Quantum bond vibrations in an acyclic C₁₁H₁₃⁺ skeleton

In a Su–Schrieffer–Heeger model without Coulomb terms, 10 π electrons in all, each of spin ½, move on 11 carbon atoms, bonded along 1–2–3–4–5–6–7, 2–11, 3–10, 4–9, 5–8. The one-electron matrix h has −t on each of the 10 bonds, and each t is the coordinate of its own untruncated oscillator, with the potential (t − 1)²/κ and the quantum ω. In units of an unstrained bond's hopping, κ = 0.8 and ω = 0.1. Enclose the ground energy E, counted from the free oscillators' zero-point energy.

Bounds are rounded outwards (lower ones down, upper ones up), and both terms of a bond's energy are rounded so as to lower it. The tables' gaps come from the printed numbers.

At t = 1, det(x + h) = x(x¹⁰ − 10x⁸ + 32x⁶ − 38x⁴ + 16x² − 2). The occupied Hückel levels are −2.232, −1.744, −1.137, −0.680, −0.469, which before rounding give −12.526. A Lewis structure that doubles 2–11, 3–10, 4–9, 5–8, 6–7, at t = 1.8, gives E ≤ −5·2.8 = −14.

At any geometry the electrons' energy is at least −tr|X| − μ, with X = h − μ, and tr|X| ≤ tr(A + XA⁻¹X)/2 for every matrix A > 0. That is quadratic in the t's, so H lies above a set of softened harmonic oscillators. For μ = 0 and a diagonal A, each atom adds −A/2. A bond gains −ct², with c the mean of 1/A on its two atoms, and its ground energy is −c/(1 − κc) + (ω/2)(√(1 − κc) − 1).
A = 2.2, as in McClelland's bound, gives E ≥ −11·1.1 − 10(0.7143 + 0.0102) = −19.345. Better, take A = 1.7 on the six atoms with one bond, 2.3 on the one atom with two bonds and 2.6 on the four atoms with three bonds:
one bond of type 1–2: c = 200/391, 1 − κc = 231/391, energy −0.8659 − 0.0116
five bonds of type 1–3: c = 215/442, 1 − κc = 135/221, energy −0.7963 − 0.011
one bond of type 2–3: c = 245/598, 1 − κc = 201/299, energy −0.6095 − 0.0091
three bonds of type 3–3: c = 5/13, 1 − κc = 9/13, energy −0.5556 − 0.0084
So E ≥ −(6·1.7 + 1·2.3 + 4·2.6)/2 − 1·0.8775 − 5·0.8073 − 1·0.6186 − 3·0.564 = −18.6746.

From above, relaxing the bonds to t = 1 + κp, with p the bond order, moves the levels to −3.16, −2.60, −1.89, −1.29, −0.97, at an elastic cost of 3.686. From the unrounded levels, that determinant gives E ≤ −16.128, and mixing in states with one phonon and one electron–hole pair gives E ≤ −16.157 (30 ms). The unrounded levels' HOMO–LUMO gap goes from 0.469 to 0.970. The tables give upper minus lower bound relative to the upper bound's gain over Hückel, here 3.631. The choice A = |X|, with μ at the Fermi level, makes the inequality exact at one geometry. At the relaxed one its diagonal is 1.29, 2.44, 2.30, 2.31, 2.32, 2.07, 1.66, 1.53, 1.54, 1.56, 1.29. The first two rows are worked above, and the last bound is a separate certificate with a full matrix A.
A | E ≥ | gap
a number | −19.345 | 88%
by number of bonds | −18.6746 | 69%
|X| with every t ≈ 1.50 | no bound: the oscillators are unstable | undefined
|X| at the relaxed geometry | no bound: the oscillators are unstable | undefined
optimized (30 ms) | −16.310 | 4.2%

The optimized A leaves frequencies of 0.28, 0.52, 0.56, 0.61, 0.65, 0.71, 0.75, 0.79, 0.81, 0.83 times ω. Against the determinant it loses 0.182, 3.7% of that in the potential's minimum and 96.3% in zero-point energy, while the phonon admixture gains 0.029. Uncertified:
bonds | Hückel p | relaxed t | mean t in the lower bound
1–2, 2–11 | 0.66 | 1.54 | 1.54
2–3 | 0.35 | 1.23 | 1.23
3–4 | 0.39 | 1.25 | 1.25
3–10 | 0.85 | 1.72 | 1.71
4–5 | 0.38 | 1.25 | 1.25
4–9 | 0.83 | 1.72 | 1.70
5–6 | 0.41 | 1.26 | 1.27
5–8 | 0.83 | 1.71 | 1.70
6–7 | 0.91 | 1.76 | 1.74

one change | range of relaxed t | E ≥, relaxed A | E ≥, optimized A | E ≤ | gap
ω = 0.03 | as above | unstable | −16.185 | −16.137 | 1.3%
ω = 0.3 | as above | unstable | −16.641 | −16.210 | 12%
ω = 0.5 | as above | unstable | −16.950 | −16.256 | 19%
ω = 1 | as above | unstable | −17.664 | −16.350 | 34%
κ = 0.1 | 1.03 to 1.09 | −12.996 | −12.996 | −12.971 | 5.6%
κ = 0.2 | 1.07 to 1.18 | −13.467 | −13.466 | −13.418 | 5.4%
κ = 0.3 | 1.10 to 1.28 | −13.938 | −13.936 | −13.869 | 5.0%
κ = 1.2 | 1.31 to 2.15 | unstable | −18.237 | −18.024 | 3.9%
κ = 1.5 | 1.36 to 2.44 | unstable | −19.702 | −19.439 | 3.8%